Bounds on the charge gap of a C₁₁H₁₁ radical with one pentagon in the Hubbard model

The molecule is C₁₁H₁₁, with the SMILES [CH2]C(=C)C1=C(C=C)C=CC1=C. Its 11 carbons, numbered in that order, have one π orbital each, and the 11 bonds are 1–2–3, 4–5–6–7, 8–9–10–11, 2–4, 4–10 and 5–8. The Hamiltonian is H = −t Σ hᵢⱼ + U Σ nᵢ↑nᵢ↓, where hᵢⱼ = Σσ (c†ᵢσ cⱼσ + h.c.) hops along a bond. Here t = 1 and U = 1, so energies are in units of t.

E(N) is the lowest energy of this finite lattice model with N π electrons and any spin. We bound Δ = E(12) + E(10) − 2E(11), the model's ionization energy less its electron affinity.

Bounds are rounded outwards (lower ones down, upper ones up). Differences and percentages come from the printed numbers.

The Hückel levels are −2.3683, −1.5738, −1.4142, −0.7877, −0.4285, 0, 0.2204, 0.8862, 1.4142, 1.8412 and 2.2105, so 11 free electrons leave an open shell, with one in the orbital at 0. Atom by atom, the frontier orbital is (0.71, 0, −0.71, 0, 0, 0, 0, 0, 0, 0, 0) at 0.

energy | N = 10 | N = 11 | N = 12 | second difference
free electrons | −13.1450 | −13.1450 | −13.1450 | 0.0000
least interaction energy | 0 | 0 | 1 | 1
best determinant found (upper bounds) | −10.763 | −10.514 | −9.882 | 0.383
Lanczos vector (upper bounds) | −10.976 | −10.716 | −10.043 | 0.413

The Lanczos vectors have spins 0, 1/2 and 1. To prove Δ > 0, lower bounds on E(10) and E(12) must add up to more than 2×(−10.716) = −21.432. For each N we minimize ⟨H⟩ over moments for which ⟨A†B⟩ is a positive semidefinite matrix and ⟨A†(Σnᵢ − N)⟩ = 0, averaging over the symmetry (1↔3), and verify the dual solution in interval arithmetic. For N = 11 every multiplet has a member with total Sᶻ = ½, so that is fixed too. Rung 0 draws A and B from 1, cᵢσ, nᵢ, nᵢ↑nᵢ↓, cᵢ↑cᵢ↓ and the spins Sᵢ, and each later rung adds a family, all together with adjoints, spin-rotated images and i ↔ j.

rung | added | most moments | seconds | E(10) ≥ | E(11) ≥ | E(12) ≥ | Δ ≥ | Δ ≤
0 | – | 625 | 1.3 | −13.064 | −13.022 | −12.050 | −3.682 | 5.025
1 | nᵢ↓cᵢ↑ on the 11 atoms | 899 | 2.0 | −11.237 | −10.934 | −10.384 | −0.189 | 0.849
2 | Sᶻᵢcⱼ↑ + S⁻ᵢcⱼ↓ on the 11 bonds | 1927 | 9.8 | −11.070 | −10.801 | −10.194 | 0.168 | 0.583
3 | Sᶻᵢcₖ↑ + S⁻ᵢcₖ↓ on the 15 pairs i, k two bonds apart | 4408 | 78 | −11.016 | −10.753 | −10.118 | 0.298 | 0.487

Rung 2 is the first to prove Δ > 0. By the last, 11 electrons are favoured over both 10 and 12 for every chemical potential between −10.716 + 11.016 = 0.300 and −10.118 + 10.716 = 0.598. The last brackets on the three energies are 0.040, 0.037 and 0.075 wide, which makes that on Δ 0.189 wide, or 46% of the trial states' |Δ|.

Rung 2 gives these bounds when it is told less about the sector.

rung 2 with | E(10) ≥ | E(11) ≥ | E(12) ≥ | Δ ≥ | Δ ≤
no condition on Sᶻ | −11.070 | −10.822 | −10.194 | 0.168 | 0.625
only ⟨Σnᵢ⟩ = N | −11.070 | −10.822 | −10.194 | 0.168 | 0.625

These are some of the last rung's uncertified moments, with the symmetry-averaged trial states' in brackets.

moment | N = 10 | N = 11 | N = 12
⟨n₁⟩ | 0.616 (0.580) | 1.006 (1.010) | 1.094 (1.039)
⟨n₂⟩ | 0.926 (0.925) | 0.997 (0.999) | 1.026 (1.010)
⟨n₄⟩ | 1.048 (1.072) | 1.058 (1.061) | 1.154 (1.169)
⟨n₅⟩ | 0.998 (1.010) | 1.034 (1.036) | 1.124 (1.141)
⟨n₆⟩ | 0.987 (0.993) | 0.996 (0.997) | 1.016 (1.016)
⟨n₇⟩ | 0.979 (0.992) | 1.011 (1.012) | 1.086 (1.097)
⟨n₈⟩ | 1.026 (1.032) | 1.034 (1.034) | 1.106 (1.125)
Σ⟨nᵢ↑nᵢ↓⟩ | 1.845 (1.936) | 2.135 (2.200) | 2.634 (2.691)

For other values of U rung 2 gives:

U | E(10) | E(11) | E(12) | Δ ≥ | trial Δ | Δ ≤
2 | [−9.638, −9.292] | [−8.974, −8.739] | [−7.814, −7.530] | 0.026 | 0.656 | 1.126
4 | [−7.800, −7.186] | [−6.447, −5.996] | [−3.939, −3.411] | 0.253 | 1.395 | 2.297
8 | [−5.986, −5.155] | [−3.875, −3.429] | [1.946, 2.683] | 2.818 | 4.386 | 5.278
16 | [−4.666, −3.811] | [−2.051, −1.786] | [11.309, 12.095] | 10.215 | 11.856 | 12.386